Moment hierarchy for the spin-1 Heisenberg model on the stacked kagome lattice, J = (1, 1)

Spins 1 sit on the infinite stacked kagome lattice (identical layers directly above each other). Its 3D cell has three sites (A1 to A3), and A2(0,1,0) is A2 shifted by (0,1,0) cells. Each cell's nine bonds form two symmetry classes:
class 1, J₁ = 1: A1–A2, A1–A2(0,1,0), A1–A3, A1–A3(−1,1,0), A2–A3, A2–A3(−1,0,0) (in a layer, making sheets)
class 2, J₂ = 1: A1–A1(0,0,1), A2–A2(0,0,1), A3–A3(0,0,1) (between layers, making chains)
H = Σ J Sᵢ·Sⱼ counts each bond once, with ħ = 1. Bound the ground-state energy per site, e.

Bounds and proved ranges are rounded outwards (lower ends down, upper ends up), and a tiny safety margin can shift even round values. Gaps and percentages come from the printed numbers.

Let c₁, c₂ be the means of ⟨S·S⟩ over each class. Then e = 2c₁ + c₂. Squares give a first bound. Their four-spin terms cancel by S×S = iS, and an unbonded pair is given its extreme S·S.
Let S be A1's spin, and L₁ the sum over A2, A2(0,1,0), A3, A3(−1,1,0) and L₂ the sum over A1(0,0,1), A1(0,0,−1). For U = −6S − 0.9 L₁ − 1.1 L₂ + iS×(L₁ + L₂) and V = 6 + S·(L₁ + L₂),
  0 ≤ U†·U + V² = 108 + 32S·L₁ + 34S·L₂ + 2.81 L₁² + 5.98 L₁·L₂ + 3.21 L₂².
On average S·L₁ = 4c₁, S·L₂ = 2c₂, L₁² ≤ 16 + 4c₁, L₁·L₂ ≤ 8 and L₂² ≤ 6, so 139.24 c₁ + 68c₂ ≥ −220.06.
Multiplying by 0.01436 gives e ≥ −3.16007 + R, with the remainder R = 0.00052 c₁ + 0.02352 c₂ (rounded away from zero). Since c₁ ≥ −2 and c₂ ≥ −2, R ≥ −0.04808. So e ≥ −3.2082.

Any state bounds e from above. These repeat a unit along the given cell vectors, perhaps with commuting or disjoint gates on top, so that interval arithmetic can evaluate them on the infinite lattice.
optimized unit | repeated by | e ≤
six unentangled spins | (1,0,0) (0,1,0) (0,0,2) | −2 + 10⁻⁶
six spins with 18 commuting gates exp(−iθSᶻSᶻ), one a bond, in local axes | (1,0,0) (0,1,0) (0,0,2) | −2.2650
one 10-site and one 2-site cluster | (1,0,0) (1,−2,0) (0,0,2) | −2.1512
one 6-site cluster joined by two 3-site gates | (1,0,0) (0,1,0) (0,0,2) | −2.2322

The matrix ⟨P†Q⟩ over any list of operators is positive semidefinite in every state. A ground state averaged over symmetries keeps its energy, so entries can be equated under translations and 24 point operations, and many vanish or coincide by spin symmetries and time reversal. Optimizing over the remaining entries, or moments, is a semidefinite program, whose dual certificate is verified in interval arithmetic. The list is centred on A1, with 1 included, and reach is the sum of an operator's sites' distances from the centre, in bonds. For example, with A1, A2, A1(0,0,1) as sites 0 to 2, the matrix's real part, summed over components, includes
P \ Q | S₀ | S₁ | S₂ | iS₀×S₁ | iS₀×S₂
S₀ | 2 | c₁ | c₂ | −c₁ | −c₂
S₁ | c₁ | 2 | ⟨S₁·S₂⟩ | c₁ | 0
S₂ | c₂ | ⟨S₁·S₂⟩ | 2 | 0 | c₂
iS₀×S₁ | −c₁ | c₁ | 0 | 4 − c₁ − ⟨(S₀·S₁)²⟩ | 2⟨S₁·S₂⟩ − Re⟨(S₀·S₁)(S₀·S₂)⟩
iS₀×S₂ | −c₂ | 0 | c₂ | 2⟨S₁·S₂⟩ − Re⟨(S₀·S₁)(S₀·S₂)⟩ | 4 − c₂ − ⟨(S₀·S₂)²⟩

rung | operators added (how many) | moments | e ≥ | relative gap to −2.2650 | uncertified c₁, c₂ | seconds
1 | Sᵢ to reach 1 (7) | 6 | −4.0001 | 77% | −1.00, −2.00 | <0.1
2 | Sᵢ to reach 3 (65) | 60 | −4.0001 | 77% | −1.00, −2.00 | <0.1
3 | Sᵢ·Sⱼ on bonds to reach 4 (42) | 129 | −4.0001 | 77% | −1.00, −2.00 | <0.1
4 | Sᵢ×Sⱼ on bonds to reach 5 (108) | 490 | −2.5346 | 12% | −0.65, −1.23 | 0.6
5 | rank-2 SᵢSⱼ on bonds to reach 4 (42) | 490 | −2.5346 | 12% | −0.65, −1.23 | 0.7
6 | products of spins two steps apart to reach 2 (93) | 1107 | −2.4944 | 10% | −0.65, −1.20 | 1
7 | three-spin products to reach 2 (60) | 1288 | −2.4739 | 9.2% | −0.63, −1.21 | 2
8 | Sᵢ to reach 4 (137); Sᵢ·Sⱼ on bonds to reach 8 (304); Sᵢ×Sⱼ on bonds to reach 6 (130); rank-2 SᵢSⱼ on bonds to reach 8 (304); products of spins two steps apart to reach 3 (141); three-spin products to reach 4 (260) | 6844 | −2.4530 | 8.3% | −0.62, −1.21 | 120
Rank 2 is the symmetric traceless part of the tensor product, and pairs two steps apart get all three products. Three-spin products live on connected triples, as Sᵢ(Sⱼ·Sₖ) and Sᵢ·(Sⱼ×Sₖ). The levels of a two-arm star require 2c₂ ≥ −3, but rungs 1, 2 and 3 have −4.00, −4.00 and −4.00. Rung 4 has −2.46. Here and below, a list inherits the bound of any list that it contains, where that is higher than its own solve gave.

Starting from rung 7's −2.4739, each group of operators is either dropped or extended by one shell, and the extensions' gains were used to choose rung 8:
operators | e ≥ if dropped | next reach (how many) | moments | e ≥ if extended
Sᵢ | −2.6050 | 4 (137) | 1765 | −2.4714
Sᵢ·Sⱼ on bonds | −2.5029 | 5 (108) | 1551 | −2.4736
Sᵢ×Sⱼ on bonds | −2.6108 | 6 (130) | 1458 | −2.4739
rank-2 SᵢSⱼ on bonds | −2.4739 | 5 (108) | 1551 | −2.4739
products of spins two steps apart | −2.4969 | 3 (141) | 1576 | −2.4716
three-spin products | −2.4944 | 3 (164) | 1978 | −2.4603
Dropping Sᵢ×Sⱼ on bonds costs most, 0.1369 or 66% of that rung's gap. Of the extensions that were run, that of three-spin products gains most, 0.0136 or 6.5% of that rung's gap.

Rung 8 raises the −3.2082 worked out above to −2.4530, with a separate certificate that isn't printed. So −2.4530 ≤ e ≤ −2.2650, which is 0.2650 to 0.4530 below the unentangled state's −2. Diagonalizing 12 sites with periods (1,0,1) (1,−1,−1) (0,1,−2) gives an uncertified −2.2018, which the upper bound rules out for the infinite lattice. Minimizing and maximizing a mean under rung 7 and e ≤ −2.2650 bounds it too.
symmetry-averaged mean | rung 8, uncertified | best trial state | proved range
c₁ | −0.624 | −0.562 | −0.732 to −0.437
c₂ | −1.205 | −1.140 | −1.391 to −0.801 (valid, but the solve stopped short)
S·S on A1–A2(0,0,1) (2 steps) | 0.476 | not run | 0.305 to 0.549
S·S on A1–A2(1,0,0) (2 steps) | 0.237 | not run | −0.615 to 0.996
S·S on A1–A1(1,0,0) (3 steps) | −0.154 | not run | ≥ −1.353
S·S on A1–A2(1,0,1) (3 steps) | −0.232 | not run | −1.113 to 0.665
S·S on A1–A1(1,0,1) (4 steps) | 0.150 | not run | not run

At other values of J₂, rung 7 and a state with commuting gates, its repeating unit and angles chosen afresh for each row, give these bounds, beside the rung's uncertified means:
J₂ | e ≥ | e ≤ | relative gap | c₁ | c₂ | S·S on A1–A2(0,0,1)
0.25 | −1.6645 | −1.4730 | 13% | −0.73 | −0.84 | 0.39
0.5 | −1.9040 | −1.7190 | 11% | −0.69 | −1.05 | 0.46
0.75 | −2.1792 | −1.9852 | 9.8% | −0.66 | −1.15 | 0.48
1.25 | −2.7808 | −2.5541 | 8.9% | −0.61 | −1.25 | 0.48
1.5 | −3.0962 | −2.8498 | 8.6% | −0.59 | −1.27 | 0.48
2 | −3.7440 | −3.4540 | 8.4% | −0.56 | −1.31 | 0.47